⁸⁶Kr in the f5/2–p3/2–p1/2–g9/2 shell model with a Gaussian force, spin 0

⁸⁶Kr is modelled as eight protons outside an inert ⁷⁸Ni core, in the finite basis of the orbits 0f5/2, 1p3/2, 1p1/2 and 0g9/2 at ε = 0, 1.1, 2.5 and 4 MeV. They interact only through the force v exp(−r₁₂²/(0.8 b)²), for oscillator orbitals of length b, with v = −40 MeV in spin singlets and 0 MeV in triplets. Bound E, the lowest of the 454 levels with spin I = 0 and either parity.

Bounds are rounded outwards (lower ones down, upper ones up). Gaps come from the printed numbers.

Some diagonal elements of the interaction V, in MeV:
f5/2–f5/2, J = 0, 2, 4: −1.43, −0.47, −0.20
f5/2–p3/2, J = 1…4: 0, −0.16, −0.06, −0.63
f5/2–p1/2, J = 2, 3: −0.57, −0.05
p3/2–p3/2, J = 0, 2: −1.57, −0.46
p3/2–p1/2, J = 1, 2: 0, −0.92
p1/2–p1/2, J = 0: −0.78
Between J = 0 pairs in f5/2, p3/2, p1/2, g9/2, V ≈ [−1.43, −0.59, −0.42, −1.39; −0.59, −1.57, −1.11, −0.74; −0.42, −1.11, −0.78, −0.52; −1.39, −0.74, −0.52, −1.63].

Average over all determinants of (f5/2)⁶ (p3/2)². Pair counts times means of the unrounded V are 15·(−0.375) for f5/2–f5/2, 12·(−0.288) for f5/2–p3/2 and 1·(−0.645) for p3/2–p3/2. With Σε = 2.2, this centroid, taken without regard to spin, is −7.53.

H is the sum over 28 pairs of V + (ε₁ + ε₂)/7, whose lowest eigenvalues are at least −3.325 (J = 0⁺), −1.453 (J = 2⁺), −1.070 (J = 0⁺) and −0.660 (J = 4⁺). So E ≥ 28·(−3.325) ≥ −93.10. By Yang's bound one pair state holds at most 8·16/(2·22) = 32/11 pairs, so filling the multiplets gives E ≥ (32/11)·(−3.325) + (160/11)·(−1.453) + (32/11)·(−1.070) + (84/11)·(−0.660) ≥ −38.96.

Minimizing ⟨H⟩ over two-body density matrices that obey necessary conditions gives a lower bound. Coupled to good angular momentum, the matrix has 65 entries, with ⟨I²⟩ = 0. D, Q and G require ⟨O†O⟩ ≥ 0 for O = aa, a†a† and a†a, and T1 and T2 require ⟨O†O + OO†⟩ ≥ 0 for a†a†a† and a†a†a, in blocks labelled by the rank and parity of O. Where a row's optimum clearly violates a block not yet imposed, one is named.
conditions | blocks, largest size | E ≥ | gap | violated eigenvalue | time
D | 13, 6 | −67.025 | 2266% | G(1⁺): −3.7 | 20 ms
DQ | 26, 6 | −66.513 | 2245% | G(1⁺): −3.0 | 40 ms
DG | 29, 9 | −10.367 | 13% | Q(0⁺): −0.21 | 80 ms
DQG | 42, 9 | −10.336 | 12% | T2(7/2⁻): −0.032 | 0.1 s
+T1 | 63, 16 | −10.323 | 11% | T2(7/2⁺): −0.021 | 0.2 s
+T2 | 88, 50 | −10.066 | 0.83% | – | 1 s
From above, seniority 0 (20 states, 8 ms) gives −9.954 and diagonalization in the better parity sector (12,240 states, 0.5 s) gives −10.045. So −10.066 ≤ E ≤ −10.045 MeV, with the lower bound from the +T2 row, whose own certificate isn't printed. Gaps to that upper bound are shares of 2.515 MeV, the trial state's gain below the centroid.

In the trial state, the DQG certificate's squares make up its gap of 0.291 MeV (G 49%, D 46%, Q 5%). Of its 16 G blocks, these matter most. Listed, from unrounded values, are the lowest eigenvalue at the DQ optimum, the MeV lost if the block is dropped, its squares' value in the trial state, and the main transitions in its leading square (where that is well determined).
block | eigenvalue | loss | value | transitions
(1⁺) | −3.00 | 4.9 | 0.01 | –
(2⁻) | −1.56 | 0.44 | 0.03 | 97% g9/2→f5/2
(3⁺) | −3.00 | 0.23 | 0.02 | 83% g9/2→g9/2, 7% f5/2→f5/2, 4% p3/2→p3/2
(3⁻) | −1.07 | 0.12 | 0.03 | 54% g9/2→f5/2, 42% g9/2→p3/2
(4⁻) | −0.98 | 0.052 | 0.02 | 45% g9/2→p1/2, 30% g9/2→f5/2, 16% g9/2→p3/2
(2⁺) | −3.00 | 0.019 | 0.01 | 41% p1/2→f5/2, 30% p1/2→p3/2, 15% p3/2→f5/2
(5⁻) | −0.98 | 0.018 | 0.01 | 72% g9/2→f5/2, 13% g9/2→p1/2, 9% g9/2→p3/2

The orbits' occupations (uncertified), and the number of pairs in the fullest J = 0 state:
optimum | f5/2 | p3/2 | p1/2 | g9/2 | pairs
DQ | 3.00 | 2.00 | 1.00 | 2.00 | 19.00
DQG | 5.12 | 2.31 | 0.28 | 0.29 | 1.75
+T1 | 5.15 | 2.29 | 0.29 | 0.28 | 1.74
+T2 | 5.18 | 2.28 | 0.29 | 0.25 | 1.75
seniority 0 | 5.14 | 2.31 | 0.30 | 0.25 | 1.79
diagonalization | 5.18 | 2.28 | 0.29 | 0.24 | 1.75

The lowest level of each of these spins, with the same H, has these two lower bounds and upper bound:
I | DQG | +T2 | E ≤
0 | −10.34 | −10.07 | −10.04
2 | −10.17 | −9.92 | −8.46
4 | −9.74 | −9.36 | −7.96
6 | −9.04 | −8.45 | −5.64
8 | −8.07 | −7.18 | −4.49
10 | −6.81 | −5.56 | −3.65
Above the I = 0 level, I = 2 lies at 0.12 to 1.61, I = 4 lies at 0.68 to 2.11 and I = 6 lies at 1.59 to 4.43 MeV, and I = 8 and 10 lie above it too.